Order of two Bloch levels at M in a tetragonal lattice with space group P4/nmm

A particle in the infinite continuum has H = −∇² + V, with

V = −0.1 C₁ − 0.05 C₂ − 0.05 C₃
C₁ = cos z
C₂ = cos 2z
C₃ = sin x sin z + sin y sin z

The coordinates are the phases bᵢ·r of the cell's reciprocal basis, so ∇² = ∂x² + ∂y² + 0.25∂z², with energies in units of ħ²b₁²/2m. Reciprocal vectors G = (h, j, l) have integer entries, and |G|² = h² + j² + 0.25l².

At Bloch vector k = (1/2, 1/2, 0), sector A is even under (x, y, z) → (−x + π, y, z), and odd under (−y, x + π, −z). Sector B is even under (−y + π, −x + π, z), and odd under (−x + π, y, z). Bound their lowest levels, E_A and E_B, and Δ = E_B − E_A.

Bounds are rounded outwards (lower ones down, upper ones up). Percentages, and bounds on Δ for this V, come from the printed numbers.

Term by term V ≥ −(0.1×1 + 0.05×1 + 0.05×2) = −0.25, and subdividing the cell proves V ≥ v = −0.167.

Sector A has symmetrized waves of kinetic energy 0.5, 0.75, 1.5, …, of which six are needed.

function | kinetic energy t | mean square
f₁ = cos(x/2 + y/2) + sin(x/2 − y/2) | 0.5 | 1
f₂ = cos(x/2 + y/2) cos z + sin(x/2 − y/2) cos z | 0.75 | 1/2
f₃ = cos(x/2 + y/2) cos 2z + sin(x/2 − y/2) cos 2z | 1.5 | 1/2
f₄ = [sin(3x/2 + y/2) − cos(3x/2 − y/2) + sin(x/2 + 3y/2) + cos(x/2 − 3y/2)] sin z | 2.75 | 1
f₅ = cos(x/2 + y/2) cos 3z + sin(x/2 − y/2) cos 3z | 2.75 | 1/2
f₆ = [sin(3x/2 + y/2) − cos(3x/2 − y/2) + sin(x/2 + 3y/2) + cos(x/2 − 3y/2)] sin 2z | 3.5 | 1

C₁f₁ = f₂
C₂f₁ = f₃
C₃f₁ = (1/2) f₄
Vf₁ = −0.1 f₂ − 0.05 f₃ − 0.025 f₄
C₁f₂ = (1/2) f₁ + (1/2) f₃
C₂f₂ = (1/2) f₂ + (1/2) f₅
C₃f₂ = (1/4) f₆
Vf₂ = −0.05 f₁ − 0.025 f₂ − 0.05 f₃ − 0.025 f₅ − 0.0125 f₆

So f₁ has energy θ = 0.5, and squared couplings (after normalization) w₂ = 0.1²/2 = 0.005, w₃ = 0.05²/2 = 0.00125 and w₄ = 0.025² = 0.000625. Orthogonal to f₁ and f₂, H ≥ t + v ≥ 1.5 − 0.167 = 1.333. So E = 0.4766 is a lower bound if the Schur complement of H − E on f₁ and f₂ is nonnegative. Each other function lowers that by at most the product of its couplings over t + v − E, which leaves [[a, b], [b, c]], with
a = 0.0234 − 0.00125/0.8564 − 0.000625/2.1064 ≥ 0.02164
c = 0.1242 − 0.00125/0.8564 − 0.0003125/2.1064 − (1/6400)/2.8564 ≥ 0.12253
|b| = |−0.05 − 0.00125/0.8564| ≤ 0.05146
As a > 0 and ac ≥ b², E_A ≥ 0.4766. From above, f₁ + u f₂ has energy (0.5 − 0.1 u + 0.3625 u²)/(1 + 0.5 u²), and u = 0.41 gives E_A ≤ 0.4797.

Sector B starts at t = 0.5, 0.75, 0.75, …, of which eight are needed.

function | t | mean square
g₁ = sin(x/2 + y/2) − cos(x/2 − y/2) | 0.5 | 1
g₂ = sin(x/2 + y/2) sin z − cos(x/2 − y/2) sin z | 0.75 | 1/2
g₃ = sin(x/2 + y/2) cos z − cos(x/2 − y/2) cos z | 0.75 | 1/2
g₄ = sin(x/2 + y/2) sin 2z − cos(x/2 − y/2) sin 2z | 1.5 | 1/2
g₅ = sin(x/2 + y/2) cos 2z − cos(x/2 − y/2) cos 2z | 1.5 | 1/2
g₆ = [cos(3x/2 + y/2) + sin(3x/2 − y/2) + cos(x/2 + 3y/2) − sin(x/2 − 3y/2)] sin z | 2.75 | 1
g₇ = sin(x/2 + y/2) cos 3z − cos(x/2 − y/2) cos 3z | 2.75 | 1/2
g₈ = [cos(3x/2 + y/2) + sin(3x/2 − y/2) + cos(x/2 + 3y/2) − sin(x/2 − 3y/2)] sin 2z | 3.5 | 1

C₁g₁ = g₃
C₂g₁ = g₅
C₃g₁ = −g₂ − (1/2) g₆
Vg₁ = 0.05 g₂ − 0.1 g₃ − 0.05 g₅ + 0.025 g₆
C₁g₃ = (1/2) g₁ + (1/2) g₅
C₂g₃ = (1/2) g₃ + (1/2) g₇
C₃g₃ = −(1/2) g₄ − (1/4) g₈
Vg₃ = −0.05 g₁ − 0.025 g₃ + 0.025 g₄ − 0.05 g₅ − 0.025 g₇ + 0.0125 g₈

Here θ = 0.5, and w₂ = 0.05²/2 = 0.00125, w₃ = 0.1²/2 = 0.005, w₅ = 0.05²/2 = 0.00125 and w₆ = 0.025² = 0.000625. Keeping g₁ and g₃, with E = 0.4666 below 0.75 − 0.167:
a = 0.0334 − 0.00125/0.1164 − 0.00125/0.8664 − 0.000625/2.1164 ≥ 0.02092
c = 0.1292 − 0.0015625/0.8664 − 0.0003125/2.1164 − (1/6400)/2.8664 ≥ 0.12719
|b| = |−0.05 − 0.00125/0.8664| ≤ 0.05145
As a > 0 and ac ≥ b², E_B ≥ 0.4666. From above, g₁ + u g₃ has energy (0.5 − 0.1 u + 0.3625 u²)/(1 + 0.5 u²), and u = 0.41 gives E_B ≤ 0.4797.

So far −0.0131 ≤ Δ ≤ 0.0031, which leaves the order open. Now let P project on a sector's n functions of least kinetic energy, listed above or not. Ritz's upper bound ignores the rest. Schur's lower bound keeps the couplings to them, but lowers V to −0.167 among them. Aronszajn's lowers W = V + 0.167 ≥ 0 to WP(PWP)⁻¹PW, and also bounds the second level, which Temple's inequality needs.

sector | n | Ritz (upper) | Schur | Aronszajn | Temple | (upper − best lower)/splitting | time
A | 1 | 0.500 | 0.458 | 0.465 | 0.452 | 941% | 4 ms
A | 3 | 0.47738 | 0.47706 | 0.47707 | 0.47492 | 8.3% | 2 ms
A | 7 | 0.477104 | 0.477092 | 0.477092 | 0.476980 | 0.32% | 2 ms
A | 18 | 0.47709291 | 0.47709289 | 0.47709289 | 0.47709278 | 0.00054% | 3 ms
B | 1 | 0.500 | 0.450 | 0.460 | 0.402 | 1075% | 4 ms
B | 3 | 0.4758 | 0.4729 | 0.4731 | 0.4651 | 73% | 3 ms
B | 10 | 0.473385 | 0.473372 | 0.473372 | 0.473250 | 0.35% | 4 ms
B | 24 | 0.47337291 | 0.47337289 | 0.47337289 | 0.47337277 | 0.00054% | 5 ms

Hence −0.00372002 ≤ Δ ≤ −0.00371998, and B is lower. Among all the levels at this k (uncertified), E_A is shared by bands 3 and 4 and E_B is shared by bands 1 and 2.

First-order perturbation theory gives Δ = 0, missing the splitting. Second order gives 0.5 − 0.005/0.25 − 0.00125/1 − 0.000625/2.25 ≈ 0.478472 for A, which is provably too high, by about 37% of |Δ|. For B it gives 0.5 − 0.00625/0.25 − 0.00125/1 − 0.000625/2.25 ≈ 0.473472, which is provably too high, by about 2.7% of |Δ|.

With λV in place of V, the two unrounded second-order sums predict Δ ≈ −0.005 λ².

λ | predicted | certified Δ
−1 | −0.00500 | [−0.00513, −0.00512]
0.25 | −0.000313 | [−0.000299, −0.000298]
0.5 | −0.00125 | [−0.00112, −0.00111]
1 | −0.00500 | [−0.00373, −0.00371]
2 | −0.0200 | [−0.00974, −0.00973]
4 | −0.0800 | [−0.0202, −0.0201]